Dicke model of 4 + 20 qubits

Qubits with Pauli matrices X, Y, Z form groups of N = 4 and 20, and Σₛ sums over group s. They couple to an untruncated mode through q = a + a† and yₛ = ΣₛXᵢ/√Nₛ. In units of a's quantum,
H = a†a + 0.125Σ₁Zᵢ + 0.75Σ₂Zᵢ + 0.5qy₁ + 0.2qy₂.
Enclose the ground energy E over all spin sectors, and ⟨q²⟩.

Bounds are rounded outwards (lower ones down, upper ones up), and product states' energies are rounded up. Gaps come from the printed numbers.

With |A|² = A†A, a†a = |a − a†|²/4 + q²/4 − 1/2, so the commuting coordinates x = (q, y₁, y₂) have the potential xᵀKx/4, with K = [1, 1, 0.4; 1, 0, 0; 0.4, 0, 0]. The qubits' splittings are Δ = 0.25, 1.5. If each group were an oscillator (Holstein–Primakoff), the squared frequencies would be the eigenvalues of diag(1, 0.25, 1.5)(K + diag(0, 0.25, 1.5)), so z³ − 3.3125z² + 1.963125z + 0.436875 = 0 and z ≈ −0.171, 1.05, 2.43. A negative root means that ⟨X⟩ = 0 is unstable at large N, so there is no estimate. A product state with ⟨X⟩ = 0.975, 0.129, and each mode in its best Gaussian state, gives E ≤ −16.1747. Ritz's method on 2480 permutation-symmetric states about ⟨X⟩ = 0 gives E ≤ −16.2012, a gain of C ≈ 0.0265.

From below, subtract |A|²/4 for one operator A on each mode and each qubit, as if the ground state were a Gaussian in x.
For a: A = (a − a†) + 0.973q + 1.037y₁ + 0.164y₂. Its commutator leaves (0.973 − 1)/2 = −0.0135.
For a qubit of group 1: A = −icY + 1.059(X − y₁/√4) + (0.112q + 0.158y₁ − 0.012y₂)/√4. Its own X has the weight 1.059 + (0.158 − 1.059)/4 = 0.83375, so c = 0.25/0.83375 ≈ 0.29985 makes the commutator supply 0.125Z. In the sum over the group, Σ(X − y/√N)² = N − y² and its cross terms cancel, so the group costs 4(c² + 1.059²)/4 ≤ 1.2114.
For a qubit of group 2: A = −icY + 1.231(X − y₂/√20) + (0.198q − 0.138y₁ + 1.219y₂)/√20. Its own X has the weight 1.231 + (1.219 − 1.231)/20 = 1.2304, so c = 1.5/1.2304 ≈ 1.21912, and the cost is 20(c² + 1.231²)/4 ≤ 15.0081.
Let W's rows be the linear forms in x that end each A. What is left of K is
K + diag(0, 1.059², 1.231²) − WᵀW = [0.001523, 0.000627, 0.00041; 0.000627, 0.002104, 0.00005; 0.00041, 0.00005, 0.00236].
That is positive semidefinite, with the nonzero pivots 0.0015, 0.0018, 0.0022, so E ≥ −0.0135 − 1.2114 − 15.0081 = −16.233.

With more digits, and with parts of W left out:
restriction | lower bound | gap/C | time
no x in the mode's A (adiabatic) | −16.675 | 18 | 20 ms
W diagonal | −17.031 | 31 | 20 ms
no q in the qubits' A | −16.258 | 2.1 | 20 ms
no y in the mode's A | −16.625 | 16 | 10 ms
no restriction | −16.2296 | 1.1 | 20 ms

Re-optimized squares give H + 0.05q² ≥ −15.9956 and H − 0.05q² ≥ −16.5866. Subtracting E ≤ −16.2012 and dividing shows 4.112 ≤ ⟨q²⟩ ≤ 7.708 in the ground state, where a's vacuum has 1.

With one thing changed, and C taken afresh in each row:
change | product state's ⟨X⟩ | its energy | oscillator estimate | E | gap/C
mode–qubit couplings × 0.25 | 0, 0 | −15.500000 | −15.514633 | [−15.514348, −15.514324] | 0.0017
× 0.5 | 0.229, 0.007 | −15.5001 | unstable | [−15.5729, −15.5711] | 0.025
× 0.75 | 0.909, 0.065 | −15.702 | unstable | [−15.776, −15.753] | 0.45
× 1.5 | 0.996, 0.327 | −17.955 | unstable | [−18.008, −17.990] | 0.51
× 2 | 0.999, 0.588 | −21.456 | unstable | [−21.519, −21.496] | 0.58
each N × 4 | 0.975, 0.129 | −64.698 | unstable | [−64.745, −64.721] | 1.0
each N × 20 | 0.975, 0.129 | −323.494 | unstable | [−323.539, −323.516] | 1.0